The monomer–dimer gas on a two-dimensional net with coordination 2, 3 and 5

The infinite net has sites A, B and C in each cell (r₁,r₂). The bonds are A–A(0,1), A–B, A–C, A–C(−1,0), B–C and their translates, where a bare letter means cell 0. Dimers cover bonds, no two sharing a site, with activity z = 1. Bound the pressure p = lim (ln Z)/N per site.

Bounds are rounded outwards (lower ones down, upper ones up). Gaps and percentages come from the printed numbers.

By Heilmann–Lieb the matching polynomial's roots are real, with squares x ≤ 4(5 − 1) = 16. So p is the mean of g(x) = ½ ln(1 + x), whose derivatives alternate in sign. By Godsil, ⟨xᵏ⟩ counts closed walks of length 2k on the tree of self-avoiding paths.

From A, the paths of 1, 2, … steps number 5, 13, 28, 66, 161, and the closed walks of 2, 4, … steps 5, 5² + 2×4 + 1 + 2×2 = 38, 5³ + 2×5×13 + 2×4² + 1² + 2×2² + 28 = 324, then 2936 and 27636.
From B, the paths of 1, 2, … steps number 2, 6, 18, 48, 108, and the closed walks of 2, 4, … steps 2, 2² + 4 + 2 = 10, 2³ + 2×2×6 + 4² + 2² + 18 = 70, then 574 and 5106.
From C, the paths of 1, 2, … steps number 3, 9, 24, 56, 127, and the closed walks of 2, 4, … steps 3, 3² + 2×4 + 1 = 18, 3³ + 2×3×9 + 2×4² + 1² + 24 = 138, then 1188 and 10888.
With one ring of 3 bonds per cell, the mean first departs from that on the tree of all non-reversing paths at k = 3: 538/3 − 6×1/3 = 532/3.

For k = 0, 1, …, the moments mₖ = ⟨xᵏ⟩ begin 1, 10/3, 22, 532/3, 1566, 43630/3, 139416, 4098356/3. The means of (16 − x)xᵏ begin 38/3, 94/3, 524/3, 3814/3, 31538/3, 279832/3.

A Gauss, Radau or Lobatto rule replaces the spectrum by a few weighted nodes with the same moments up to order K, fixing none, one or both ends of x's range as nodes. The others are the roots of a polynomial that is orthogonal under the weight which vanishes at those ends. The rule integrates a Hermite interpolant of g, whose remainder has one sign, so rules with a node at 0 give lower bounds and the others upper bounds.
K = 1: Lobatto gives (19/24) g(0) + (5/24) g(16), so p ≥ 0.295.
   Gauss gives g(10/3), so p ≤ 0.734.
K = 2: Radau gives (49/99) g(0) + (50/99) g(33/5), so p ≥ 0.512.
   Radau gives (722/771) g(47/19) + (49/771) g(16) ≈ 0.58304 + 0.09003, so p ≤ 0.674.
K = 3: Lobatto gives (923/2096) g(0) + 0.53914 g(262/47) + 0.020493 g(16) ≈ 0 + 0.5077 + 0.0290, so p ≥ 0.536.
   Gauss, from the roots of 49x² − 468x + 482, gives 0.7002 g(1.174) + 0.2998 g(8.377) ≈ 0.2719 + 0.3355, so p ≤ 0.608.
K = 4: Radau, from the roots of 241x² − 2967x + 6761, gives 0.3214 g(0) + 0.47382 g(3.0191) + 0.2048 g(9.292) ≈ 0 + 0.3296 + 0.2387, so p ≥ 0.568.
   Radau, from the roots of 923x² − 7973x + 6995, gives 0.65595 g(0.9910) + 0.33779 g(7.647) + 0.0062596 g(16) ≈ 0.2259 + 0.3643 + 0.0089, so p ≤ 0.600.
K = 5: Lobatto, from the roots of 6995x² − 80503x + 164943, gives 0.29883 g(0) + 0.46626 g(2.6669) + 0.23311 g(8.8417) + 0.0017966 g(16) ≈ 0 + 0.3029 + 0.2665 + 0.0025, so p ≥ 0.571.
   Gauss, from the roots of 2173x³ − 32605x² + 116861x − 57572, gives 0.5175 g(0.5842) + 0.32829 g(4.635) + 0.15425 g(9.786) ≈ 0.1190 + 0.2838 + 0.1834, so p ≤ 0.587.
K = 6: Radau, from the roots of 14393x³ − 259228x² + 1306702x − 1595135, gives 0.2446 g(0) + 0.4065 g(1.798) + 0.2304 g(6.087) + 0.11848 g(10.125) ≈ 0 + 0.2091 + 0.2256 + 0.1427, so p ≥ 0.5774.
   Radau, from the roots of 197161x³ − 2792616x² + 9171658x − 3967819, gives 0.48689 g(0.50853) + 0.33592 g(4.1736) + 0.17664 g(9.4820) + 0.00055233 g(16) ≈ 0.1001 + 0.2761 + 0.2075 + 0.0008, so p ≤ 0.5845.

Gaps are relative to the last row's midpoint, p ≈ 0.580, and some odd K are skipped.
K | p ≥ | p ≤ | gap/p
6 | 0.5774 | 0.5845 | 1.2%
7 | 0.5782 | 0.5816 | 0.59%
8 | 0.5795 | 0.5812 | 0.29%
10 | 0.58006 | 0.58048 | 0.072%
12 | 0.58020 | 0.58031 | 0.019%
14 | 0.580235 | 0.580265 | 0.0052%
15 | 0.580238 | 0.580254 | 0.0028%
These rules and 15 exact moments took 0.4 s. The Mayer series begins 5/3 − 11/2 + 266/9 − 783/4 ≈ −170.0, with growing terms. Over a range of z, K = 8 gives:
z | p ≥ | p ≤
1/4 | 0.256818 | 0.256830
1/2 | 0.39850 | 0.39871
1 | 0.5795 | 0.5812
2 | 0.7945 | 0.8025
4 | 1.034 | 1.060
10 | 1.377 | 1.446

The covered share of the sites is ρ = ⟨zx/(1 + zx)⟩. Its derivatives in x alternate too, and the rules without the top node are Padé approximants. These are the first few.
ρ ≤ 10z/(3 + 10z) ≤ 0.7693
ρ ≥ 50z/(15 + 99z) ≥ 0.4385
ρ ≤ (490z + 1446z²)/(147 + 1404z + 1446z²) ≤ 0.6460
ρ ≥ (2410z + 13764z²)/(723 + 8901z + 20283z²) ≥ 0.5408
ρ ≤ (21730z + 182632z² + 172716z³)/(6519 + 97815z + 350583z² + 172716z³) ≤ 0.6008
K = 15 gives 0.57873 ≤ ρ ≤ 0.57888. The Bethe approximation, which ignores rings, gives p ≈ 0.5860, and that lies 0.99% of p above the upper bound.